The dipole moment μ_z of carbon monosulfide from energy bounds alone

Carbon monosulfide, CS, has a bond of 1.53 Å, with z pointing from C to S. Ĥ is the Coulomb Hamiltonian of 10 electrons (12 more are frozen) in 8 orbitals: 5σ² 6σ² 7σ² 2π⁴ of Hartree–Fock (RHF) in cc-pVTZ, and the 3 virtual combinations closest to the STO-3G space. Its rounded integrals define a finite-basis problem, not the continuum one. Energies are in mEh, with totals counted from E(RHF) = −435.353 Eh. The Fock levels are 5σ −1102 (59% on S), 6σ −691 (67% on S), 7σ −469 (78% on C), 2π −463 (72% on S), 3π 158 (72% on C) and 8σ 597 (52% on S). Percentages are uncertified weights of orbitals on atoms and, below, of vectors in excitations i → a of the RHF determinant (only the largest are listed).

ψ is the lowest of 328 ¹A₁ states (in C₂v), and A is the dipole moment μ_z, Σqz over all charges q, about the centre of nuclear charge (in D). Operators are projected on these states. Enclose ⟨A⟩ in ψ from the concavity of the lowest energy of Ĥ + λA, using a sharp floor under the second level and these trial states, found anew at each λ in fixed orbitals: configuration interaction truncated by excitation rank. Bounds are rounded outwards. Widths are taken from the printed bounds; other table entries, intermediate steps and diagnostics use unrounded values.

As exceptions, the worked example's bounds on ⟨A⟩, its δ, each λ* and ratios quoted in the text come from the printed numbers. The Ritz bound U is rounded up, and Temple's L down.

Shell by shell, RHF gives −9.355 (frozen electrons) + 2×1.028 (5σ) − 2×0.680 (6σ) + 2×4.801 (7σ) + 4×0.161 (2π) ≈ 1.59. A's spectrum lies between A₋ = −18.7 and A₊ = 33.9. With ψ as a trial state, the lowest ¹A₁ level of Ĥ + λ(A − 1.6) obeys E₀(λ) ≤ E₀(0) + λ(⟨A⟩ − 1.6). So ⟨A⟩ is enclosed by a Ritz bound U ≥ E₀(0) and Temple's L = E − σ²/(β − E) ≤ E₀(±λ), where E and σ are a trial state's mean energy and spread. β is the second level (at λ = 0, 90% 2π → 3π) rounded down, and is proved by an untimed Cholesky factorization after lifting the lowest state. λ is in mEh per D.

CISDT (127 functions) has U = −93.4. At λ = 20, L = −104.24 − 80.642²/(183 + 104.24) ≈ −126.9, so ⟨A⟩ ≥ 1.6 + (−126.9 + 93.4)/20 ≈ −0.1. At λ = −50, L = −243.21 − 104.03²/(38 + 243.21) ≈ −281.7, so ⟨A⟩ ≤ 1.6 + (−93.4 + 281.7)/50 ≈ 5.4.
λ | E | σ | β | L | ⟨A⟩
−100 | −633.5 | 125 | −349 | −688.8 | ≤ 7.6
−50 | −243.2 | 104 | 38 | −281.7 | ≤ 5.4
−20 | −122.2 | 122 | 150 | −176.8 | ≤ 5.8
−10 | −102.7 | 115 | 169 | −151.1 | ≤ 7.4
0 | −93.4 | 103 | 181 | −132.1 | –
5 | −92.5 | 96.5 | 184 | −126.2 | ≥ −5.0
10 | −94.0 | 90.2 | 186 | −123.1 | ≥ −1.4
20 | −104.2 | 80.6 | 183 | −126.9 | ≥ −0.1
50 | −191.8 | 89.7 | 125 | −217.2 | ≥ −0.9
100 | −529.5 | 109 | −338 | −591.8 | ≥ −3.4

Summed over excited states, the uncertified curvature −E₀″(0) is χ = 2×2.86²/427 (71% 2π → 3π) + 2×2.76²/723 (38% 7σ → 8σ) + 2×2.36²/889 (52% 7σ 2π → 3π 8σ) + 2×2.16²/963 (53% 6σ → 8σ) + … ≈ 0.0989. If the uncertainty δ = U − L(0) = 38.7 and χ stayed constant, ±λ would give a width of 2δ/λ + χλ, which is least, 5.5, at λ* = √(77.4/0.0989) ≈ 28. Of the actual 5.5, rounding aside, about 63% comes from curvature, 31% from the errors of L and the rest from the error of U. Upper bounds E cannot replace L: doing so at λ = ±1 would claim [1.978, 2.077], and miss the true 2.130.

For each trial space, trying round λ in a range set by λ*, the excitation gap and A's spread, and with the width in units of 0.545, the distance from RHF's 1.585 to the uncertified true 2.130:
trial | dimension | ms each | δ | λ* | best λ tried | lower | upper | width
RHF | 1 | <0.1 | 770 | 120 | ±20 | A₋ | A₊ | 97
CISD | 44 | 0.6 | 76 | 39 | 50, −20 | −2.8 | 6.7 | 17
CISDT | 127 | 2 | 39 | 28 | 20, −50 | −0.1 | 5.4 | 10
CISDTQ | 251 | 6 | 5.8 | 11 | ±10 | 0.9 | 3.1 | 4.0
CISDTQ5 | 309 | 8 | 0.28 | 2.4 | ±2 | 1.89 | 2.38 | 0.90

From CISDT to CISDTQ5, δ shrinks 140-fold and the width 11-fold. The RHF value, 1.585, is first excluded by CISDTQ5, and that proves that correlation in this space raises ⟨A⟩ by 0.30 to 0.80 D. ⟨A⟩ is positive, as CISDTQ is the first to prove, so that the C end is the negative one. Of the uncertified shift, 0.545, changes of occupation (chiefly 6σ −0.019, 7σ −0.031, 2π −0.104, 3π +0.136 and 8σ +0.027) supply 0.320. The other 0.225 is off-diagonal, A_pq times the density matrix, with its largest terms from 2π–3π (4×3.09×0.0481 ≈ 0.59) and 7σ–8σ (2×2.61×(−0.0474) ≈ −0.25).

Varying C–S, with new orbitals but λ kept near its best value above, CISDTQ5 gives:
C–S | RHF value | β − U | δ | λ | lower | upper
1.30 Å | 2.77 | 388 | 0.17 | ±2 | 2.87 | 3.19
1.53 Å | 1.59 | 279 | 0.28 | ±2 | 1.89 | 2.38
1.80 Å | 0.1 | 182 | 0.99 | ±5 | 0.5 | 1.7
2.10 Å | −1.44 | 107 | 4.4 | 10, −5 | −1.3 | 1.4
2.40 Å | −2.41 | 54 | 3.8 | ±5 | −1.8 | 0.9

So ⟨A⟩ falls at each step up to 1.80 Å.